A ground-state bootstrap for a spin-½ chain with XXZ, XZZ and YXY terms

Each site n ∈ ℤ has a spin ½, with Pauli matrices Xₙ, Yₙ, Zₙ, and

H = Σₙ [−XₙXₙ₊₁Zₙ₊₂ + 2 XₙZₙ₊₁Zₙ₊₂ + 0.5 YₙXₙ₊₁Yₙ₊₂].

Without a trial state, bound ⟨XₙXₙ₊₁Zₙ₊₂⟩ and the energy per site, e, in every translation-invariant ground state.

Bounds are rounded outwards (lower ones down, upper ones up). Widths and percentages come from the printed bounds.

A ground state is stationary and no local operator A can lower its energy, so ⟨[H, A]⟩ = 0 and ⟨A†[H, A]⟩ ≥ 0. Here

[H, Xₙ] = 2i(−Xₙ₋₂Xₙ₋₁Yₙ + 2Xₙ₋₂Zₙ₋₁Yₙ − 0.5Yₙ₋₂Xₙ₋₁Zₙ + 2Xₙ₋₁YₙZₙ₊₁ − 0.5ZₙXₙ₊₁Yₙ₊₂),
[H, Yₙ] = 2i(Xₙ₋₂Xₙ₋₁Xₙ − 2Xₙ₋₂Zₙ₋₁Xₙ − 2Xₙ₋₁XₙZₙ₊₁ − Xₙ₋₁ZₙZₙ₊₁ + 0.5Yₙ₋₁ZₙYₙ₊₁ − ZₙXₙ₊₁Zₙ₊₂ + 2ZₙZₙ₊₁Zₙ₊₂),
[H, Zₙ] = 2i(0.5Yₙ₋₂Xₙ₋₁Xₙ + Xₙ₋₁YₙZₙ₊₁ − 0.5Yₙ₋₁YₙYₙ₊₁ + 0.5XₙXₙ₊₁Yₙ₊₂ + YₙXₙ₊₁Zₙ₊₂ − 2YₙZₙ₊₁Zₙ₊₂).

A semidefinite program over locally translation-invariant density matrices on four spins gives only ⟨XₙXₙ₊₁Zₙ₊₂⟩ ≥ −0.708. Each line adds one equation, or the real part of one inequality, rescaled and with its strings translated to the origin. It was picked for its gain and brevity, from up to 12 violated ones tried at that step. Its value at the previous optimum and the program's new bound follow. Any last steps that gained almost nothing are left out.
- A = Y₁ + Y₂ − iY₁Y₂: ⟨4X₁X₂X₃ + 12X₁X₂Z₃ + 2X₁Z₂X₃ − 14X₁Z₂Z₃ − 2Y₁X₂Y₃ + Y₁Z₂Y₃ − 4Z₁X₂Z₃ − 2Z₁Z₂Z₃⟩ ≥ 0 (was −8.49), and now ⟨XₙXₙ₊₁Zₙ₊₂⟩ ≥ −0.633.
- A = X₂ − 3iY₁X₂: ⟨6X₁X₂X₃ + 50X₁X₂Z₃ − 12X₁Z₂X₃ − 38X₁Z₂Z₃ − 11Y₁X₂Y₃ − 3Y₁Z₂Y₃ − 6Z₁X₂Z₃ − 12Z₁Z₂Z₃⟩ ≥ 0 (was −10.55), and now ⟨XₙXₙ₊₁Zₙ₊₂⟩ ≥ −0.551.
- A = Y₁: ⟨2X₁X₂X₃ − 4X₁X₂Z₃ − 4X₁Z₂X₃ − 2X₁Z₂Z₃ + Y₁Z₂Y₃ − 2Z₁X₂Z₃ + 4Z₁Z₂Z₃⟩ = 0 (was 0.94), and now ⟨XₙXₙ₊₁Zₙ₊₂⟩ ≥ −0.540.
- A = 2Z₁ + iX₁Y₂ − iZ₁Y₂: ⟨2X₁X₂X₃ − 38X₁X₂Z₃ + 20X₁Z₂X₃ + 34X₁Z₂Z₃ + 15Y₁X₂Y₃ + 3Y₁Z₂Y₃ − 10Z₁X₂Z₃ − 20Z₁Z₂Z₃ − 4Y₁X₂Y₄⟩ ≤ 0 (was 7.36), and now ⟨XₙXₙ₊₁Zₙ₊₂⟩ ≥ −0.518.

Starting afresh from ⟨XₙXₙ₊₁Zₙ₊₂⟩ ≤ 0.708:
- A = Y₁: ⟨2X₁X₂X₃ − 4X₁X₂Z₃ − 4X₁Z₂X₃ − 2X₁Z₂Z₃ + Y₁Z₂Y₃ − 2Z₁X₂Z₃ + 4Z₁Z₂Z₃⟩ = 0 (was −2.83), and now ⟨XₙXₙ₊₁Zₙ₊₂⟩ ≤ 0.662.

Starting afresh from e ≤ 1.959:
- A = X₁X₂ + 2X₁Z₂ + Z₁Z₂: ⟨4X₁X₂X₃ − 24X₁X₂Z₃ + 2X₁Z₂X₃ + 36X₁Z₂Z₃ + 9Y₁X₂Y₃ + 2Y₁Z₂Y₃ − 4Z₁X₂Z₃ − 8Z₁Z₂Z₃ − Y₁X₂Y₄ − Y₁X₃Y₄⟩ ≤ 0 (was 42.58), and now e ≤ 0.600.
- A = 2X₁Z₂ + Z₁X₂: ⟨16X₁X₂X₃ + 26X₁X₂Z₃ − 52X₁Z₂Z₃ − 15Y₁X₂Y₃ − 8Z₁Z₂Z₃ − 4Y₁X₂Y₄ − 4Y₁X₃Y₄⟩ ≥ 0 (was −33.91), and now e ≤ 0.271.
- A = X₁ − iZ₁Y₂: ⟨4X₁X₂X₃ − 2X₁X₂Z₃ + 8X₁Z₂Z₃ + 2Y₁X₂Y₃ − Y₁X₂Y₄⟩ ≤ 0 (was 4.21), and now e ≤ 0.113.

The state may be averaged over complex conjugation and over the Pauli strings that commute with H, which settles many equations. With the remaining ones that fit the window (for single strings A within it), and the inequalities of all A on k adjacent spins, the bounds are as follows. Widths are those of e, relative to the estimate |e| ≈ 1.41028 from the trial state below.

spins | k | equations | ⟨XₙXₙ₊₁Zₙ₊₂⟩ | e | width / |e| | time
3 | 1 | 1 | −0.870 to 1 | −2.501 to 0.001 | 177% | 0.05 s
4 | 2 | 5 | −0.470 to 0.659 | −1.956 to 0.001 | 139% | 0.09 s
5 | 3 | 22 | −0.032 to 0.533 | −1.5516 to −0.883 | 47% | 1 s
6 | 3 | 92 | −0.010 to 0.496 | −1.504 to −0.891 | 43% | 19 s

A matrix-product state of bond dimension 32 has ⟨XₙXₙ₊₁Zₙ₊₂⟩ = 0.3960 and proves e ≤ −1.41028. On five spins:

conditions | ⟨XₙXₙ₊₁Zₙ₊₂⟩
equations only | −0.577 to 0.577
equations, k = 1 | −0.512 to 0.577
equations, k = 2 | −0.390 to 0.570
equations, k = 3 | −0.032 to 0.533
e ≤ −1.41028 only | 0.165 to 0.521
equations, k = 3, e ≤ −1.41028 | 0.185 to 0.512

The interval from commutators, of width 0.565, is 1.6 times wider than the one from the trial energy, of width 0.356. On five spins positivity alone gives e ≥ −1.5547, and commutators raise that to −1.5516, closing about 2% of its gap to −1.41028. Without a trial state, the best bounds are −0.010 ≤ ⟨XₙXₙ₊₁Zₙ₊₂⟩ ≤ 0.496 and −1.504 ≤ e ≤ −0.891. They come from the first table's row for six spins. The programs' certificates are not printed.